Eight particles with a Coulomb-plus-linear potential: the lowest level of each permutation symmetry

Eight particles of equal mass move in the three-dimensional continuum at zero total momentum, with H = Σpᵢ²/2m + Σv(rᵢⱼ) over 28 pairs and v(r) = r − 0.5/r. Units are ħ = m = 1. Functions of their positions are sorted by Young diagrams, from the symmetric [8] to the antisymmetric [1,1,1,1,1,1,1,1]. Bound the bottom E of the spectrum for each diagram with at most four rows. Which orderings follow?

Bounds and ranges are rounded outwards (lower ends down, upper ends up). Gaps come from the printed numbers.

Pairs. At zero total momentum H is the sum over pairs of ap² + v with a = 2/8 (Hall–Post), so an even pair is above that operator's lowest even level, and an odd pair above its lowest odd one. These are at least 0.701 and 1.687. On average, even pairs outnumber odd ones by the diagram's content, Σ(column − row).
Stars. H is also half the sum, over each choice of a central particle, of the others moving independently around it in ap² + v with a = 1/7 (Lévy-Leblond). They must fill its levels as if each column of the diagram were one kind of fermion. Let Fₙ be the sum of the lowest n states; labels such as 1p count the levels within a partial wave. A column of length n then contributes [(8 − n)Fₙ + nFₙ₋₁]/2. The lowest states are at or above 0.220 (1s) and 1.224 (1p ×3).
diagram | content | even, odd pairs | pairs: E ≥
[8] | 28 | 28, 0 | 19.62
[7,1] | 20 | 24, 4 | 23.57
[6,2] | 14 | 21, 7 | 26.53
[6,1,1] | 12 | 20, 8 | 27.51
[5,3] | 10 | 19, 9 | 28.50
[5,2,1] | 7 | 17.5, 10.5 | 29.98
[5,1,1,1] | 4 | 16, 12 | 31.46
[4,4] | 8 | 18, 10 | 29.48
[4,3,1] | 4 | 16, 12 | 31.46
[4,2,2] | 2 | 15, 13 | 32.44
[4,2,1,1] | 0 | 14, 14 | 33.43
[3,3,2] | 0 | 14, 14 | 33.43
[3,3,1,1] | −2 | 13, 15 | 34.41
[3,2,2,1] | −4 | 12, 16 | 35.40
[2,2,2,2] | −8 | 10, 18 | 37.37
Stars beat pairs for none of these; for [2,2,2,2] they give 4 F₄ + 4 F₃ ≥ 26.24.

Upper bounds come from one determinant for each column, a product that has exactly that symmetry because the columns fill nested sets of oscillator orbitals, the lowest being exp(−r²/2s), filled in the order x, y, z, xx, xy, xz, yy, …. With Q quanta, their internal kinetic energy is (Q + 10.5)/2s, and their potential energy is a sum of Talmi integrals Iₖ, the means of v in the densities r²ᵏ exp(−r²/2s). As v is concave in r², any tangent α + λr² lies above it, and that solvable problem bounds E from the same side (envelope theory). The gap to the best lower bound is relative to the trial state's kinetic energy.
diagram | Q | ⟨V⟩ | s | E ≤ | envelope: E ≤ | gap
[8] | 0 | 28I₀ | 0.235 | 20.96 | 29.07 | 6.0%
[7,1] | 1 | 24I₀ + 4I₁ | 0.257 | 25.12 | 32.80 | 6.9%
[6,2] | 2 | (83/4)I₀ + (13/2)I₁ + (3/4)I₂ | 0.278 | 28.97 | 36.29 | 11%
[6,1,1] | 2 | 20I₀ + 8I₁ | 0.278 | 29.12 | 36.29 | 7.2%
[5,3] | 3 | (73/4)I₀ + (15/2)I₁ + (9/4)I₂ | 0.296 | 32.53 | 39.59 | 18%
[5,2,1] | 3 | 17I₀ + 10I₁ + I₂ | 0.297 | 32.79 | 39.59 | 12%
[5,1,1,1] | 3 | 16I₀ + 12I₁ | 0.297 | 32.99 | 39.59 | 6.7%
[4,4] | 4 | (33/2)I₀ + 7I₁ + (9/2)I₂ | 0.313 | 35.85 | 42.74 | 28%
[4,3,1] | 4 | (59/4)I₀ + (21/2)I₁ + (11/4)I₂ | 0.314 | 36.21 | 42.74 | 21%
[4,2,2] | 4 | 14I₀ + 12I₁ + 2I₂ | 0.314 | 36.36 | 42.74 | 17%
[4,2,1,1] | 4 | (53/4)I₀ + (27/2)I₁ + (5/4)I₂ | 0.315 | 36.51 | 42.74 | 13%
[3,3,2] | 5 | 12I₀ + 12I₁ + 4I₂ | 0.33 | 39.65 | 45.75 | 26%
[3,3,1,1] | 5 | (45/4)I₀ + (27/2)I₁ + (13/4)I₂ | 0.331 | 39.80 | 45.75 | 23%
[3,2,2,1] | 5 | (21/2)I₀ + 15I₁ + (5/2)I₂ | 0.331 | 39.95 | 45.75 | 19%
[2,2,2,2] | 6 | (31/4)I₀ + (33/2)I₁ + (15/4)I₂ | 0.346 | 43.33 | 48.64 | 25%

What follows. The bounds order 66 of the 105 pairs of diagrams, through chains of these steps: [8] is below [7,1]; [7,1] is below [6,2], [6,1,1] and [5,3]; [6,2] and [6,1,1] are below [5,2,1], [5,1,1,1], [4,4], [4,3,1] and [4,2,2]; [5,3], [5,2,1] and [5,1,1,1] are below [4,2,1,1], [3,3,2], [3,3,1,1] and [3,2,2,1]; [4,4], [4,3,1], [4,2,2] and [4,2,1,1] are below [2,2,2,2]. Among them are [6,1,1] < [4,4] and [5,1,1,1] < [3,3,2], where neither diagram comes from the other by moving boxes downwards. The step from [8] to [7,1] costs between 2.6 and 5.5.